Raising a lower bound a few operators at a time: 8 electrons in 6 orbitals of thioformamide with its C–H6 bond stretched to 1.25 Å, in a state of higher spin

Thioformamide (CH₃NS, SMILES NC=S), with its C–H6 bond stretched from 1.09 to 1.25 Å. It lies in the xy plane. Bond lengths in Å: N–C 1.34; C–S 1.63. We keep 8 electrons in 6 atom-centred combinations of RHF/cc-pVDZ orbitals, and freeze the other 24. They are 1 = pz(N), 2 = pz(C), 3 = pz(S), 4 = p(S), 5 = sp(C→H6), 6 = s(H6).

Let a_p and b_p remove an up and a down electron from orbital p, and E_pq = a_p†a_q + b_p†b_q. Then H = Σ h_pq E_pq + ½ Σ (pq|rs) (E_pq E_rs − δ_qr E_ps) is defined by these rounded integrals, with h_pq = h_qp and (pq|rs) = (qp|rs) = (rs|pq). Any others are set to zero. That can drop small repulsion integrals, apart from their mean field, which we add to h. With that and the rounding, this H is only a model of the active space. Energies are in millihartree.
h11 = −2466, h22 = −2803, h33 = −2409, h44 = −2417, h55 = −2956, h66 = −2273, h12 = −103, h13 = −1, h23 = −89, h45 = 74, h46 = −24, h56 = −310
(11|11) = 686, (11|22) = 339, (11|33) = 194, (11|44) = 198, (11|55) = 325, (11|66) = 229, (22|22) = 630, (22|33) = 290, (22|44) = 280, (22|55) = 610, (22|66) = 351, (33|33) = 475, (33|44) = 415, (33|55) = 270, (33|66) = 198, (44|44) = 460, (44|55) = 271, (44|66) = 203, (55|55) = 798, (55|66) = 465, (66|66) = 762
(12|12) = 5, (23|23) = 5, (25|25) = 63, (26|26) = 4, (34|34) = 26, (45|45) = 4, (56|56) = 14
(11|12) = −6, (11|13) = 8, (11|23) = −6, (11|45) = 2, (11|46) = 3, (11|56) = −6, (22|12) = −8, (22|23) = −10, (22|45) = 7, (22|56) = −14, (33|12) = −4, (33|13) = 3, (33|23) = 2, (33|45) = −6, (33|56) = −4, (44|12) = −4, (44|13) = 2, (44|45) = −7, (44|56) = −4, (55|12) = −13, (55|23) = −16, (55|45) = 21, (66|12) = −5, (66|23) = −4, (66|45) = 10, (66|46) = −7, (66|56) = 19
(15|25) = −5, (23|45) = −3, (24|25) = 3, (25|26) = 2, (25|34) = −3, (25|35) = −6

Here we take a higher spin than the mean field has, and keep the same orbitals and geometry.

E₀ is the lowest energy of this finite-basis H for N↑ = 5 up and N↓ = 3 down electrons. Write u_p = a_p†a_p and d_p = b_p†b_p for the occupations. ⟨H⟩ is linear in the moments, the expectation values of normal-ordered products, which make up the reduced density matrices (RDMs). As H is real, we can take the state to be real, so that a product and its adjoint have the same moment. Minimizing ⟨H⟩ over all values of the moments that meet a chosen set of necessary conditions is a semidefinite program, and gives a lower bound (the variational 2-RDM method, or bootstrap).

The N-representability conditions that we impose are:
- Sum rules: ⟨(N↑ − 5)X⟩ = ⟨(N↓ − 3)X⟩ = 0, where X is 1, a_p†a_q or b_p†b_q.
- Box bounds: a product of occupations has a moment between 0 and 1, and any other moment is within ±0.5.
- ⟨A†A⟩ ≥ 0 for each single operator A that is a product of one or two creators or annihilators.
- The square O†O has ⟨O†O⟩ ≥ 0 for every real combination O of the operators in a chosen basis, so that their moment matrix ⟨A†B⟩ is positive semidefinite. It has a block for each way of changing N↑ and N↓: a†a (with b†b and 1), a†b, b†a, aa, ba, bb, a†a†, a†b†, b†b†, a, b, a† and b†. Complete blocks give the P (pair), Q (hole pair) and G (particle–hole) conditions.

This H is small enough to diagonalize, so we do that first. To make a trial state, we take the main kets of the exact lowest state, and optimize and round their amplitudes. This trial state, which we don't normalize, gives an upper bound. In its kets, pq creates the singlet pair a_p†b_q† + a_q†b_p†, pp creates a_p†b_p†, and a lone p creates a_p†.
ψ = 200|11 44 56 2 3⟩ + 159|11 44 55 2 3⟩ + 143|11 44 66 2 3⟩ − 113|22 44 56 1 3⟩ − 93|22 44 66 1 3⟩ − 85|22 44 55 1 3⟩ + 56|33 44 56 1 2⟩ + 46|33 44 55 1 2⟩ + 39|33 44 66 1 2⟩ + 31|11 46 55 2 3⟩ − 25|11 45 66 2 3⟩ − 19|11 25 44 3 6⟩ − 16|22 46 55 1 3⟩ + 15|22 45 66 1 3⟩ + 11|33 46 55 1 2⟩ − 9|33 45 66 1 2⟩ + 5|15 22 44 3 6⟩ + 5|25 33 44 1 6⟩ + 4|44 55 66 1 3⟩ + 3|11 22 44 5 6⟩ + 3|11 55 66 2 3⟩ − 2|11 24 55 3 6⟩ − 2|22 55 66 1 3⟩
Its energy is U ≈ −12275.659, and its correlation energy, counted from the determinant of its most occupied natural orbitals, is 21. The orbitals hold 1.70, 1.24, 1.06, 1.97, 1.04 and 0.99 electrons. By the gap we mean U minus the lower bound, and by a gain or loss a rise or fall of the lower bound. We also solve with complete blocks beforehand, and use that bound and E₀ to judge our progress and decide when to stop.

We start from 36 operators, and add 50 by a quick search that, after each solve, takes the candidate with the highest estimated gain per operator. That gives this basis:
Complete blocks: a†b
Block a†a: a1†a4, a1†a5, a1†a6, a2†a1, a2†a5, a2†a6, a3†a1, a3†a4, a4†a3, b1†b4, b1†b5, b1†b6, b2†b5, b3†b5, b4†b2
Block bb: all but b4b1, b6b1, b3b2, b6b3 and b5b4
Block a†a†: a2†a4†, a2†a5†, a3†a4†, a3†a5†
Block a†b†: a2†b2†, a5†b1†, a5†b2†, a5†b3†, a5†b4†, a5†b5†, a5†b6†, a6†b4†, a6†b6†
Block b†b†: all but b1†b2†, b1†b6†, b3†b6†, b4†b5†, b4†b6† and b5†b6†
Block b†: b1†, b2†, b3†
The bound is then −12293.25.

At each step we look for single operators or small groups that would rule out the current minimizer, and shortlist them, mainly by cheap estimates that use ψ. We try each candidate by solving again, and keep the one that raises the bound most per operator. Those that we show or work through are picked afterwards: the winner, and a sample that favours large gains and violations. Choices are made before rounding, and ties or very near ties are broken arbitrarily. Gains, losses and computed bounds follow from the rounded gaps, so a very small gain or loss shows as zero. Moments, matrix entries, weights and other diagnostics are each rounded from unrounded values, so they can disagree in the last digits, or show as zero when small. Numbers are computed in floating point unless they are called proved. Proved bounds are rounded outwards, and the windows between them come from the printed numbers, as do percentages. By the minimizer we mean the optimal moments, taken near their analytic centre if they aren't unique.

In tables, O combines the new operators, and perhaps some already in the basis, so that its square has a negative average at the minimizer.

Steps 1 to 7, showing only what we keep:
step | gap | add | O | ⟨O†O⟩ | in ψ | gain
1 | 17.59 | a4†b4† | a4†b4† − 0.6 a5†b5† + 0.5 a6†b6† | −0.023 | 0.0008 | 1.77
2 | 15.82 | b4b1 | b4b2 + 0.9 b5b3 − 0.8 b4b1 | −0.19 | 0.069 | 1.12
3 | 14.70 | b6b1 | b5b1 − 0.9 b6b1 − 0.8 b5b2 | −0.27 | 0.063 | 1.32
4 | 13.38 | b4†b1 | b4†b2 − 0.4 b4†b1 | −0.085 | 0.0002 | 1.30
5 | 12.08 | a4†b3† | a4†b3† − 0.1 a5†b3† | −0.0039 | 0.0017 | 0.99
6 | 11.09 | b4†b3 | b4†b2 − 0.3 b4†b1 − 0.3 b4†b3 | −0.035 | 0.0002 | 1.27
7 | 9.82 | a2†b5† | a2†b5† + 0.7 a5†b1† + 0.7 a5†b2† + 0.2 a5†b3† | −0.016 | 0.014 | 0.64

Step 8. The gap is 9.18. We try 30 candidates, and show 7.
Gains from some candidates: b2†b4 → 0.06; b5†b2 → 0.07; b6b3 → 0.02; a4†b1† → 0.21; a4†b2† → 0.24; a6†b5† → 0.43; b4†b5† and b4†b6† → 0.02.
A larger group can help where its members can't. So when progress is slow, we may also add many of a block's operators at once, and repeatedly drop those that the certificate needs least. Of the groups along the way that are small enough for one step (never over 14) and keep over 15% of the gain that the pruning starts with, we take the one that gains most per operator. Blocks that are hardly violated or lack fewer than four operators are left out. A dash means that the operators added gain too little to be worth pruning, or that pruning left no such group.
block | lowest eigenvalue if complete | missing operators | gain from all | group left by pruning | its gain | per operator
a†a | −0.13 | 56 | 8.61 | u5, a5†a6, a6†a5, u6, d2, b5†b6, d6 | 2.51 | 0.36
b†a | −0.023 | 36 | 0.53 | – | – | –
a†a† | −0.0012 | 11 | 0.05 | – | – | –
a†b† | −0.027 | 24 | 1.99 | a3†b4†, a6†b2†, a6†b5† | 0.86 | 0.29
b†b† | −0.13 | 6 | 0.39 | – | – | –
We keep a6†b5†, which puts a pair into sp(C→H6) and s(H6).

The dual solution is a certificate: it writes ⟨H⟩ as the bound plus nonnegative terms, such as weighted squares. A term's slack is its value in ψ, so the slacks add up to the gap and show where the bound, or ψ, falls short. In a tight certificate, an operator's square can therefore have a large weight only if the operator nearly annihilates ψ. A certificate's split into squares isn't unique, so squares that we quote in different places can come from different splits.

Step 9. The gap is 8.75. We try 31 candidates, and show 7.
Slack in each block or other part of the certificate, leaving out any that rounds to zero: a†a 0.8, a†b 3.8, bb 1.8, a†b† 0.8, b†b† 1.6.
Terms with most slack, taking at most one from each block: the square of a6†b2 + 0.66 a5†b2 − 0.44 a5†b1 − 0.38 a6†b1 + … with weight 114 has 1.9; the square of b5b2 − 0.28 b4b3 − 0.28 b6b1 + 0.27 b4b2 + … with weight 82 has 1.0; the square of b2†b5† + 0.8 b1†b5† − 0.67 b3†b4† + 0.31 b2†b6† + … with weight 37 has 0.9.
Gains from some candidates: d4, b4†b5 and b4†b6 → 0.00; b6b3 → 0.02; a3†b1† → 0.05; a4†b1† → 0.27; a4†b2† → 0.30; b1†b6† → 0.04; b4†b5† and b4†b6† → 0.02.
We again try pruning whole blocks.
block | lowest eigenvalue if complete | missing operators | gain from all | group left by pruning | its gain | per operator
a†a | −0.14 | 56 | 8.21 | u5, a5†a6, a6†a5, u6, d2, d6 | 2.65 | 0.44
b†a | −0.028 | 36 | 0.31 | – | – | –
a†a† | −0.0013 | 11 | 0.07 | – | – | –
a†b† | −0.032 | 23 | 1.56 | a3†b4†, a6†b2† | 0.43 | 0.22
b†b† | −0.14 | 6 | 0.30 | – | – | –
We keep u5, a5†a6, a6†a5, u6, d2 and d6.

If a square averages to −v at the minimizer, forcing it up to zero should raise the bound by about kv²/2, where k is its stiffness. A new operator often gains more than that, since it allows other squares too. One extra solve gives the stiffness of every square: 1/k = gᵀ(∇²Φ)⁻¹g, where g is the gradient of that average with respect to the independent moments, and Φ = −μ Σ log det is the interior-point solver's barrier, summed over the blocks and scalar inequalities, at the central path's point with μ = gap/200.

Step 10. The gap is 6.10. We try 29 candidates, and show 8.
Slack by part: a†a 1.2, a†b 1.9, bb 1.5, a†b† 0.3, b†b† 1.2.
Terms with most slack: the square of b5b2 − 0.53 b6b2 − 0.51 b6b1 + 0.35 b5b1 + … with weight 46 has 0.8; the square of a5†b6 − 0.59 a5†b5 + 0.48 a4†b4 + 0.41 a2†b1 + … with weight 107 has 0.8.
The minimizer has ⟨u5d1⟩ = 0.360 (0.394 in ψ) and ⟨d1a4†a5⟩ = −0.042 (−0.051 in ψ; coefficient 4 in ⟨H⟩, counting every term with this moment). For A = a4†b1†, B = a5†b1† and C = a5†b2†,
⟨A†A⟩ = 1 − ⟨u4⟩ − ⟨d1⟩ + ⟨u4d1⟩ = 0.010
⟨A†B⟩ = −⟨a4†a5⟩ + ⟨d1a4†a5⟩ = 0.040, ⟨B†B⟩ = 1 − ⟨u5⟩ − ⟨d1⟩ + ⟨u5d1⟩ = 0.113
⟨A†C⟩ = ⟨a4†b1†b2a5⟩ = −0.020, ⟨B†C⟩ = −⟨b1†b2⟩ + ⟨u5b1†b2⟩ = −0.191, ⟨C†C⟩ = 1 − ⟨u5⟩ − ⟨d2⟩ + ⟨u5d2⟩ = 0.33
So O = A − B − 0.5C has ⟨O†O⟩ = −0.046, against 0.021 in ψ.
Adding a4†b1† would give the enlarged matrix the lowest eigenvalue −0.020, whose eigenvector's square has stiffness 1500, which suggests a gain of 0.30. It gains 0.27.
Other candidates:
add | lowest eigenvector of the enlarged matrix | eigenvalue −v | eigenvector's square in ψ | k | kv²/2 | gain
d1 | 0.5 u6 + 0.5 a5†a6 − 0.4 d2 − 0.3 d1 + … | −0.013 | 0.0072 | 3400 | 0.29 | 0.64
b3†b1 | 0.5 u5 + 0.5 a6†a5 − 0.4 u6 − 0.2 b3†b1 + … | −0.021 | 0.025 | 34 | 0.01 | 0.06
b5†b2 | 0.6 b4†b2 − 0.5 a2†a6 + 0.3 a2†a5 + 0.1 b5†b2 + … | −0.0017 | 0.0058 | 14000 | 0.02 | 0.07
b1†a5, b2†a5, b3†a5 | 0.8 b1†a5 + 0.5 b2†a5 + 0.4 b3†a5 | −0.013 | 0.017 | 1200 | 0.10 | 0.12
b6b3 | 0.7 b6b3 − 0.5 b5b3 − 0.3 b4b3 + 0.2 b5b2 + … | −0.16 | 0.005 | 0.69 | 0.01 | 0.11
a4†b6† | 0.7 a4†b6† − 0.4 a6†b5† + 0.3 a5†b5† − 0.3 a6†b6† + … | −0.011 | 0.0002 | 800 | 0.05 | 0.12
b4†b5†, b4†b6† | 0.8 b4†b5† + 0.6 b4†b6† − 0.03 b1†b3† + … | −0.15 | <0.001 | 1.0 | 0.01 | 0.00
We keep d1, which counts the down electrons in pz(N).

Step 11. The gap is 5.46. We try 31 candidates, and show 9.
The minimizer has ⟨d4b5†b6⟩ = 0.24 (0.48 in ψ; coefficient −8 in ⟨H⟩), ⟨d4d5⟩ = 0.34 (0.48 in ψ), ⟨d4⟩ = 0.83, ⟨d5⟩ = 0.50, ⟨d6⟩ = 0.51, ⟨d4d6⟩ = 0.47 and ⟨b5†b6⟩ = 0.47. For O = b4†b5† + 0.8 b4†b6†,
⟨O†O⟩ = [1 − ⟨d4⟩ − ⟨d5⟩ + ⟨d4d5⟩] + 0.64[1 − ⟨d4⟩ − ⟨d6⟩ + ⟨d4d6⟩] + 1.6[⟨d4b5†b6⟩ − ⟨b5†b6⟩] = 0.01 + 0.08 − 0.37 = −0.28, against less than 0.001 in ψ.
Adding b4†b5† and b4†b6† would give eigenvalue −0.17 and stiffness 0.93, so we expect 0.01. They gain 0.00. The new minimizer satisfies this square mainly by moving ⟨d4b5†b6⟩ from 0.24 to 0.46.
Other candidates:
add | eigenvector | −v | in ψ | k | kv²/2 | gain
b2†b4 | 0.5 b1†b4 − 0.5 b1†b6 + 0.4 a2†a5 + 0.3 b2†b4 + … | −0.019 | 0.019 | 360 | 0.06 | 0.21
b6b3 | 0.7 b6b3 − 0.6 b5b3 − 0.3 b4b3 + 0.2 b5b2 + … | −0.17 | 0.005 | 0.60 | 0.01 | 0.02
a3†b4† | 0.9 a3†b4† + 0.4 a4†b3† + 0.2 a2†b5† − 0.1 a5†b1† + … | −0.0036 | 0.0030 | 8600 | 0.06 | 0.29
a4†b1† | 0.7 a4†b1† − 0.6 a5†b1† − 0.3 a5†b2† − 0.1 a2†b5† + … | −0.015 | 0.0008 | 1500 | 0.17 | 0.25
a4†b2† | 0.8 a4†b2† − 0.4 a5†b2† − 0.4 a5†b1† − 0.2 a2†b5† + … | −0.0062 | 0.0010 | 5600 | 0.11 | 0.24
a4†b5† | 0.7 a4†b5† + 0.4 a5†b6† − 0.3 a6†b6† + 0.3 a5†b5† + … | −0.011 | 0.0001 | 780 | 0.05 | 0.14
a4†b5†, a4†b6† | 0.5 a4†b6† + 0.5 a4†b5† − 0.3 a6†b5† + 0.3 a5†b5† + … | −0.018 | 0.0001 | 360 | 0.06 | 0.15
b1†b6† | 0.7 b1†b4† + 0.6 b1†b6† + 0.3 b2†b6† + 0.2 b2†b4† + … | −0.032 | 0.0084 | 200 | 0.10 | 0.36
We keep b1†b6†, which puts a pair into pz(N) and s(H6). The operator b1†b6† + 0.6 b2†b6† puts an electron into the bonding combination of pz(N) and pz(C), φ1 + 0.6φ2 (where φ_p is orbital p), which already holds 0.94 down electrons. So its square averages to only 0.039 in ψ, against 0.14 for b1†b6† alone. The new certificate has b1†b6† in the square of b3†b4† − 0.82 b1†b6† + 0.73 b1†b5† − 0.66 b2†b6† − 0.38 b1†b4† + …, with weight 21, and its cross terms with b1†b6† supply −13 of the coefficient −48 of ⟨b4†b6⟩ in ⟨H⟩.

Step 12. The gap is 5.10. We try 30 candidates, and show 9.
(a) The minimizer has ⟨d4b5†b6⟩ = 0.24 (0.48 in ψ; coefficient −8 in ⟨H⟩), ⟨d4d5⟩ = 0.36 (0.48 in ψ), ⟨d4⟩ = 0.82, ⟨d5⟩ = 0.50, ⟨d6⟩ = 0.51, ⟨d4d6⟩ = 0.44 and ⟨b5†b6⟩ = 0.48. For O = b4†b5† + 0.8 b4†b6†,
⟨O†O⟩ = [1 − ⟨d4⟩ − ⟨d5⟩ + ⟨d4d5⟩] + 0.64[1 − ⟨d4⟩ − ⟨d6⟩ + ⟨d4d6⟩] + 1.6[⟨d4b5†b6⟩ − ⟨b5†b6⟩] = 0.04 + 0.07 − 0.38 = −0.27, against less than 0.001 in ψ.
Adding b4†b5† and b4†b6† would give eigenvalue −0.16 and stiffness 0.85, so we expect 0.01. They gain 0.00. The new minimizer satisfies this square mainly by moving ⟨d4b5†b6⟩ from 0.24 to 0.44.
(b) The minimizer has ⟨d1a4†a5⟩ = −0.034 (−0.051 in ψ; coefficient 4 in ⟨H⟩) and ⟨a4†a5⟩ = −0.084 (−0.075 in ψ; coefficient 148 in ⟨H⟩). For A = a4†b1†, B = a5†b1† and C = a5†b2†,
⟨A†A⟩ = 1 − ⟨u4⟩ − ⟨d1⟩ + ⟨u4d1⟩ = 0.014
⟨A†B⟩ = −⟨a4†a5⟩ + ⟨d1a4†a5⟩ = 0.051, ⟨B†B⟩ = 1 − ⟨u5⟩ − ⟨d1⟩ + ⟨u5d1⟩ = 0.141
⟨A†C⟩ = ⟨a4†b1†b2a5⟩ = −0.017, ⟨B†C⟩ = −⟨b1†b2⟩ + ⟨u5b1†b2⟩ = −0.183, ⟨C†C⟩ = 1 − ⟨u5⟩ − ⟨d2⟩ + ⟨u5d2⟩ = 0.33
So O = A − 0.7B − 0.3C has ⟨O†O⟩ = −0.025, against 0.0083 in ψ.
Adding a4†b1† would give eigenvalue −0.017 and stiffness 1800, so we expect 0.26. It gains 0.34.
Gains from other candidates: b3†b2 → 0.03; b6b3 → 0.09; a3†b4† → 0.30; a4†b2† → 0.27; a4†b5† → 0.22; b1†b2† → 0.07; b3†b6† → 0.00.
We keep a4†b1†, which puts a pair into pz(N) and p(S). To see why a4†b1† and a5†b1† go together, note that a4†b1†|22 46 55 1 3⟩ = a5†b1†|22 44 56 1 3⟩. These kets have amplitudes −16 and −113 in ψ, so they cancel in a4†b1† − 0.14 a5†b1†. Its square averages to 0.00019 in ψ, against 0.0040 for a4†b1† alone. The new certificate has a4†b1† in the square of a4†b1† + 0.32 a4†b3† − 0.29 a5†b1† − 0.09 a5†b2† + …, with weight 73, and its cross terms with a4†b1† supply 43 of the coefficient 148 of ⟨a4†a5⟩ in ⟨H⟩.

Step 13. The gap is 4.76. We try 29 candidates, and show 11.
(a) The minimizer has ⟨a4†a5⟩ = −0.083 (−0.075 in ψ; coefficient 148 in ⟨H⟩) and ⟨u4d6⟩ = 0.504 (0.513 in ψ). For A = a4†b6†, B = a5†b6† and C = a6†b5†,
⟨A†A⟩ = 1 − ⟨u4⟩ − ⟨d6⟩ + ⟨u4d6⟩ = 0.010
⟨A†B⟩ = −⟨a4†a5⟩ + ⟨d6a4†a5⟩ = 0.0516, ⟨B†B⟩ = 1 − ⟨u5⟩ − ⟨d6⟩ + ⟨u5d6⟩ = 0.277
⟨A†C⟩ = ⟨a4†b6†b5a6⟩ = 0.0467, ⟨B†C⟩ = ⟨a5†b6†b5a6⟩ = 0.2956, ⟨C†C⟩ = 1 − ⟨u6⟩ − ⟨d5⟩ + ⟨u6d5⟩ = 0.319
So O = A − 0.9B + 0.65C has ⟨O†O⟩ = −0.0089, against 0.00045 in ψ.
Adding a4†b6† would give eigenvalue −0.0065 and stiffness 4100, so we expect 0.09. It gains 0.26.
(b) The minimizer has ⟨d3⟩ = 0.17 (0.06 in ψ). For A = a3†b3†, B = a6†b6†, C = a6†b5† and D = a6†b4†,
⟨A†A⟩ = 1 − ⟨u3⟩ − ⟨d3⟩ + ⟨u3d3⟩ = 0
⟨A†B⟩ = ⟨a3†b3†b6a6⟩ = −0.0020, ⟨B†B⟩ = 1 − ⟨u6⟩ − ⟨d6⟩ + ⟨u6d6⟩ = 0.196
⟨A†C⟩ = ⟨a3†b3†b5a6⟩ = −0.0044, ⟨B†C⟩ = −⟨b5†b6⟩ + ⟨u6b5†b6⟩ = −0.248, ⟨C†C⟩ = 1 − ⟨u6⟩ − ⟨d5⟩ + ⟨u6d5⟩ = 0.319
⟨A†D⟩ = ⟨a3†b3†b4a6⟩ = 0.009, ⟨B†D⟩ = −⟨b4†b6⟩ + ⟨u6b4†b6⟩ = −0.031, ⟨C†D⟩ = −⟨b4†b5⟩ + ⟨u6b4†b5⟩ = 0.055, ⟨D†D⟩ = 1 − ⟨u6⟩ − ⟨d4⟩ + ⟨u6d4⟩ = 0.06
So O = A + 0.7B + 0.6C − 0.3D has ⟨O†O⟩ = −0.012, against 0.0001 in ψ.
Adding a3†b3† would give eigenvalue −0.0088 and stiffness 650, so we expect 0.03. It gains 0.10.
Gains from other candidates: b1†b3 → 0.00; b2†b4 → 0.11; d5 → 0.23; b1†a5, b2†a5 and b3†a5 → 0.10; b6b3 → 0.12; a2†b6† → 0.17; a6†b1† and a6†b2† → 0.20; a6†b2† → 0.15; b4†b5† and b4†b6† → 0.00.
We keep a4†b6†, which puts a pair into p(S) and s(H6). Since a4†b6† puts an electron into the nearly full p(S), it nearly annihilates ψ, and its square averages to only 0.0070 there. The new certificate has a4†b6† in the square of a4†b4† − 0.73 a4†b6† + 0.39 a5†b5† + 0.32 a5†b6† + …, with weight 111, and its cross terms with a4†b6† supply 52 of the coefficient 148 of ⟨a4†a5⟩ in ⟨H⟩.

Step 14. The gap is 4.50. We try 29 candidates, and show 7.
The off-diagonal moments that lower the minimizer's energy most, relative to ψ, are ⟨b2†b3⟩ = 0.137 (0.116 in ψ; coefficient −178 in ⟨H⟩), ⟨b4†b5⟩ = −0.098 (−0.081 in ψ; coefficient 148 in ⟨H⟩), ⟨d3b5†b6⟩ = 0.24 (0.03 in ψ; coefficient −8 in ⟨H⟩) and ⟨a2†b5†b2a5⟩ = −0.034 (−0.021 in ψ; coefficient 126 in ⟨H⟩).
The minimizer has ⟨u5b1†b3⟩ = 0.134 (0.113 in ψ; coefficient 0 in ⟨H⟩), ⟨u5b2†b3⟩ = 0.086 (0.062 in ψ; coefficient −32 in ⟨H⟩), ⟨u5d3⟩ = 0.08 (0.03 in ψ), ⟨u5⟩ = 0.545, ⟨u5d1⟩ = 0.389, ⟨u5d2⟩ = 0.128 and ⟨u5b1†b2⟩ = 0.214. For O = b1†a5 + 0.6 b2†a5 + 0.4 b3†a5,
⟨O†O⟩ = [⟨u5⟩ − ⟨u5d1⟩] + 0.36[⟨u5⟩ − ⟨u5d2⟩] + 0.16[⟨u5⟩ − ⟨u5d3⟩] − 1.2⟨u5b1†b2⟩ − 0.8⟨u5b1†b3⟩ − 0.48⟨u5b2†b3⟩ = 0.156 + 0.150 + 0.074 − 0.257 − 0.107 − 0.041 = −0.025, against 0.0073 in ψ.
Adding b1†a5, b2†a5 and b3†a5 would give eigenvalue −0.016 and stiffness 710, so we expect 0.09. They gain 0.08.
Other candidates:
add | eigenvector | −v | in ψ | k | kv²/2 | gain
d5 | 0.6 u6 + 0.5 a5†a6 − 0.4 u5 − 0.2 d5 + … | −0.00090 | 0.00075 | 180000 | 0.07 | 0.22
b6b3 | 0.7 b6b3 − 0.6 b5b3 − 0.2 b4b3 + 0.2 b5b2 + … | −0.20 | 0.005 | 0.58 | 0.01 | 0.11
a2†b4† | 0.8 a2†b4† − 0.6 a2†b5† + 0.1 a5†b1† − 0.1 a4†b3† + … | −0.0026 | 0.0029 | 5700 | 0.02 | 0.06
a2†b6† | 0.8 a2†b5† + 0.6 a2†b6† + 0.2 a5†b2† + 0.09 a5†b1† + … | −0.0026 | 0.00065 | 42000 | 0.14 | 0.13
a3†b4† | 0.8 a3†b4† + 0.5 a2†b5† + 0.2 a4†b3† + 0.09 a5†b2† + … | −0.0025 | 0.0017 | 13000 | 0.04 | 0.21
b4†b5†, b4†b6† | 0.8 b4†b5† + 0.7 b4†b6† − 0.05 b1†b3† + … | −0.20 | <0.001 | 0.75 | 0.02 | 0.00
We keep d5, which counts the down electrons in sp(C→H6). The new certificate has d5 in the square of a5†a6 − 0.98 u5 + 0.97 u6 − 0.14 d5 + …, with weight 175.

Step 15. The gap is 4.28. We try 29 candidates, and show 6.
add | eigenvector | −v | in ψ | k | kv²/2 | gain
b2†b1 | 0.5 u6 + 0.4 a5†a6 − 0.4 a6†a5 + 0.2 b2†b1 + … | −0.0015 | 0.00076 | 12000 | 0.01 | 0.06
b6†b5 | 0.6 a5†a6 + 0.6 u6 − 0.3 d5 − 0.3 b6†b5 + … | −0.0012 | 0.0016 | 77000 | 0.06 | 0.25
b1†a5, b2†a5, b3†a5 | 0.8 b1†a5 + 0.5 b2†a5 + 0.3 b3†a5 | −0.015 | 0.0028 | 810 | 0.09 | 0.09
b6b3 | 0.7 b6b3 − 0.6 b5b3 − 0.2 b4b3 + 0.2 b5b2 + … | −0.20 | 0.005 | 0.55 | 0.01 | 0.12
a2†b6† | 0.8 a2†b5† + 0.6 a2†b6† + 0.2 a5†b2† + 0.1 a5†b1† + … | −0.0027 | 0.00057 | 43000 | 0.16 | 0.17
b4†b5†, b4†b6† | 0.8 b4†b5† + 0.7 b4†b6† − 0.04 b1†b3† + … | −0.20 | <0.001 | 0.72 | 0.01 | 0.00
We keep b6†b5, which moves an electron from sp(C→H6) to s(H6). The operator b6†b5 − d6 takes an electron from the antibonding combination of sp(C→H6) and s(H6), φ5 − φ6, which holds only 0.03 down electrons. So its square averages to only 0.039 in ψ, against 0.48 for b6†b5 alone. The new certificate has b6†b5 in the square of a5†a6 + 0.97 u6 − 0.81 u5 + 0.31 d6 − 0.21 b6†b5 + …, with weight 207.

Step 16. The gap is 4.03. We try 29 candidates, and show 8.
Slack by part: single operators 0.02, a†a 0.76, a†b 1.01, bb 1.04, a†b† 0.19, b†b† 1.01.
add | eigenvector | −v | in ψ | k | kv²/2 | gain
a3†b4† | 0.9 a3†b4† + 0.5 a2†b5† + 0.2 a4†b3† + 0.06 a5†b2† + … | −0.0023 | 0.0018 | 28000 | 0.07 | 0.21
b3†b2 | 0.5 d1 + 0.4 d2 − 0.4 d5 + 0.4 b3†b2 + … | −0.021 | 0.0075 | 390 | 0.09 | 0.21
d3 | 0.6 b6†b5 − 0.6 d3 + 0.3 d5 − 0.3 d6 + … | −0.13 | 0.019 | 1.1 | 0.01 | 0.01
b3b2 | 0.7 b2b1 + 0.6 b3b2 − 0.3 b3b1 + … | −0.037 | 0.0008 | 0.38 | <0.01 | 0.00
b6b3 | 0.7 b6b3 − 0.6 b5b3 − 0.2 b4b3 + 0.2 b5b2 + … | −0.19 | 0.006 | 0.50 | 0.01 | 0.15
a1†b6† | 0.8 a2†b5† − 0.6 a1†b6† + 0.1 a4†b1† + 0.1 a5†b2† + … | −0.00059 | 0.00058 | 110000 | 0.02 | 0.05
a2†b6† | 0.8 a2†b5† + 0.6 a2†b6† + 0.2 a5†b2† + 0.07 a5†b1† + … | −0.0026 | 0.00062 | 48000 | 0.16 | 0.15
b4†b5†, b4†b6† | 0.8 b4†b5† + 0.6 b4†b6† − 0.04 b1†b3† + … | −0.19 | <0.001 | 0.67 | 0.01 | 0.00
We keep a3†b4†, which puts a pair into pz(S) and p(S). Since a3†b4† puts an electron into the nearly full p(S), it nearly annihilates ψ, and its square averages to about 0 there. The new certificate has a3†b4† in the square of a3†b4† + 0.15 a2†b5† + 0.11 a4†b3† − 0.04 a4†b1† + …, with weight 273.

Step 17, showing only what we keep:
step | gap | add | O | ⟨O†O⟩ | in ψ | gain
17 | 3.82 | b3†b2 | u5 − d1 + 0.9 a6†a5 − 0.9 d2 − 0.7 b3†b2 | −0.046 | 0.037 | 0.20

Step 18. The gap is 3.62. We try 30 candidates, and show 6.
Terms with most slack: the square of b3†b4† + 0.46 b2†b4† + 0.44 b1†b4† − 0.39 b2†b5† + … with weight 50 has 0.6; the square of b5b2 − 0.96 b4b3 − 0.45 b6b2 + 0.3 b4b2 + … with weight 53 has 0.5; the square of a5†a6 + 0.96 u6 − 0.79 u5 − 0.66 a6†a5 + … with weight 202 has 0.32.
Gains from some candidates: b2†b1 → 0.06; d3 → 0.00; b1†a5, b2†a5 and b3†a5 → 0.03; b6b3 → 0.05; a2†b6† → 0.12; a3†b1† → 0.04.
We again try pruning whole blocks.
block | lowest eigenvalue if complete | missing operators | gain from all | group left by pruning | its gain | per operator
a†a | −0.30 | 46 | 3.09 | 1, b1†b2, b6†b4 | 0.73 | 0.24
b†a | −0.016 | 36 | 0.13 | – | – | –
a†a† | −0.0026 | 11 | 0.22 | – | – | –
a†b† | −0.022 | 20 | 0.43 | a2†b6†, a6†b1† | 0.13 | 0.065
b†b† | −0.20 | 5 | 0.26 | – | – | –
We keep the constant, b1†b2 and b6†b4.

With 25 operators added, the bound is −12278.544 and the gap is 2.885. We stop here to keep the program small.

To judge what completing one block would gain, we can add up kv²/2 over the negative eigenvectors that it would have at the last minimizer:
block | lowest eigenvalue | Σ kv²/2 | gain
a†a | −0.27 | 0.025 | 2.358
b†a | −0.0083 | 0.027 | 0.174
aa | 0.0055 | 0 | 0.000
ba | 0.0001 | 0 | 0.000
bb | −0.19 | 0.008 | 0.184
a†a† | −0.0024 | <0.001 | 0.166
a†b† | −0.012 | 0.15 | 0.620
b†b† | −0.19 | 0.034 | 0.268
Completing every block, which gives all of P, Q and G, would leave a gap of 0.390. Adding the T1 and T2 conditions as well, ⟨O†O + OO†⟩ ≥ 0 for every cubic O, would leave 0.105.

To see which of the first 17 choices still matter, we take each out of the final basis in turn:
operators | gain when added | loss if removed now
a4†b4† | 1.77 | 0.52
b4b1 | 1.12 | 1.24
b6b1 | 1.32 | 0.25
b4†b1 | 1.30 | 2.11
a4†b3† | 0.99 | 0.60
b4†b3 | 1.27 | 0.89
a2†b5† | 0.64 | 0.12
a6†b5† | 0.43 | 1.36
u5, a5†a6, a6†a5, u6, d2, d6 | 2.65 | 4.96
d1 | 0.64 | 0.63
b1†b6† | 0.36 | 0.21
a4†b1† | 0.34 | 0.53
a4†b6† | 0.26 | 0.37
d5 | 0.22 | 0.43
b6†b5 | 0.25 | 1.02
a3†b4† | 0.21 | 0.19
b3†b2 | 0.20 | 0.100

A cheaper search takes the candidate with the highest score per operator at each step, without trying the others. Let −v be the lowest eigenvalue that the candidate's block would have at the minimizer, and s the average in ψ of that eigenvector's square. From the same start, each score picks up to 14 operators, and stops sooner if it finds no candidate that fits. These are its picks, and the gap after each:
By the violation v: b3†b6† → 17.59; b6b3 → 15.90; b4†b1 → 15.53; b1†b6† → 15.08; b3†b6 → 14.26; b4b1 → 13.15; b4†b5† and b4†b6† → 12.35; b6b1 → 12.03; b3b2 → 11.43; a4†b1† → 10.95; a4†b6† → 9.35; a6†b1† → 9.27; b5b4 → 9.11.
By the relative violation v/(v + s): a1†a4† → 17.58; a1†a5† → 17.56; a1†a6† → 17.55; a2†a6† → 17.45; a3†a6† → 17.45; a6†b5† → 16.60; a4†b4† → 15.01; a3†b3† → 14.75; b1†b2† → 14.71; b3b2 → 14.28; a4†b6† → 14.01; a3†b1† → 13.99; a1†b1† → 13.93; a3†b2† → 13.88.
By their product v²/(v + s): b6b1 → 17.06; b1†b2† → 16.62; b4b1 → 14.44; b3†b6 → 14.27; b6b3 → 14.27; b3b2 → 12.06; b4†b6† → 11.90; b3†b6† → 11.45; b4†b5† → 11.40; b5b4 → 11.27; a4†b4† → 10.42; a2†b1† → 10.21; a4†b1† → 9.92; a4†b5† → 8.79.
The search above, which also added many operators at once and pruned them, left 6.10 after 14 operators.

The sum-of-squares certificate for the conditions that we chose, rounded to rational numbers and verified in exact arithmetic, proves E₀ ≥ −12278.545. These are some of its main squares:
weight | operator | slack
317 | a6†b6 − 0.78 a6†b5 + 0.38 a5†b6 − 0.12 a6†b4 + … | 0.09
267 | u6 + 0.96 a5†a6 + 0.73 d6 − 0.57 b6†b5 + … | 0.36
134 | a6†b6† + 0.96 a6†b5† + 0.38 a5†b5† + 0.15 a5†b6† + … | 0.004
95 | a5†b6† + 0.86 a5†b5† − 0.54 a4†b6† − 0.25 a6†b5† + … | 0.02
38 | b1†b3† + 0.6 b2†b3† | 0.05
30 | d5 + 0.84 d6 + 0.7 b1†b2 − 1.28 + … | 0.15
The operator a6†b6 + 1.1 a5†b6 puts an electron into the bonding combination of s(H6) and sp(C→H6), φ6 + 1.1φ5, which already holds 0.99 up electrons. So its square averages to only 0.012 in ψ, against 0.33 for a6†b6 alone.

With the trial state, we have proved −12278.545 ≤ E₀ ≤ −12275.659, a window of 2.886, or 14% of ψ's correlation energy. Our earlier diagonalization gave E₀ ≈ −12275.764, so the lower bound is off by 2.781 and the upper by 0.105.